An expectation value from energy bounds for a well with exponential walls

A particle on the line has H = −d²/dx² + V with V = 9e^(−2x) − (1/4)e^x + 4e^(2x) (ħ²/2m = 1). E₀ is its lowest energy. Enclose ⟨e^x⟩₀, the average in the eigenstate of energy E₀.

Bounds are rounded outwards (lower ones down, upper ones up). Gaps and percentages come from the rounded numbers as printed.

Put y = e^(−x) > 0, so that y′ = −y and V = 9y² − 1/(4y) + 4/y².

If H + λO ≥ e, then E₀ + λ⟨O⟩₀ ≥ e. With an upper bound on E₀, each sign of λ bounds ⟨O⟩₀ from one side. Here O = 1/y. Take ψ = φ = y⁵ e^(−6y), so that ψ′/φ = 6y − 5. Averaging over the normalized φ², ⟨yⁿ⁺¹⟩/⟨yⁿ⟩ = (n + 10)/12, so ⟨1/y²⟩ = 2, ⟨1/y⟩ = 4/3, ⟨y⟩ = 5/6 and ⟨y²⟩ = 55/72. Then
  kinetic = ⟨36y² − 60y + 25⟩ = 55/2 − 50 + 25 = 5/2
  potential = ⟨9y² − 1/(4y) + 4/y²⟩ = 55/8 − 1/3 + 8 = 349/24
and E₀ ≤ 5/2 + 349/24 = 409/24 < 17.042.

For real W(x), integrating ‖ψ′ + Wψ‖² by parts gives H = A†A + U, with A = d/dx + W and U = V + W′ − W². As A†A ≥ 0, H ≥ inf U, and a number lies under U if the difference can be written with no negative term.

With λ = 5, V becomes 9y² + 19/(4y) + 4/y². For W = −3y + 1/2 + 2/y,
  W′ = 3y + 2/y and W² = 9y² − 3y − 47/4 + 2/y + 4/y²
  U = 6y + 47/4 + 19/(4y)
  y(U − 269/12) = 6y² − 32y/3 + 19/4 = 6(y − 8/9)² + 1/108 ≥ 0
so H + 5O ≥ 269/12 > 22.416. Hence ⟨O⟩₀ ≥ (269/12 − 409/24)/5 = 43/40 = 1.075.

With λ = −5, V becomes 9y² − 21/(4y) + 4/y². For W = 3/(2y) − 3y,
  W′ = 3y + 3/(2y) and W² = 9y² − 9 + 9/(4y²)
  U = 3y + 9 − 15/(4y) + 7/(4y²)
  y²(U − 37/4) = 3y³ − y²/4 − 15y/4 + 7/4 = (y − 2/3)²(3y + 59/16) + (1/16)(y − 4/3)² ≥ 0
so H − 5O ≥ 37/4 = 9.25. Hence ⟨O⟩₀ ≤ (37/4 − 409/24)/(−5) = 187/120 < 1.559.

So 1.075 ≤ ⟨e^x⟩₀ ≤ 1.559, a gap of 120% of the observable's standard deviation (0.403). Numerically (uncertified) ⟨e^x⟩₀ ≈ 1.2905. On the same scale the lower bound misses it by 53%, and the upper by 67%.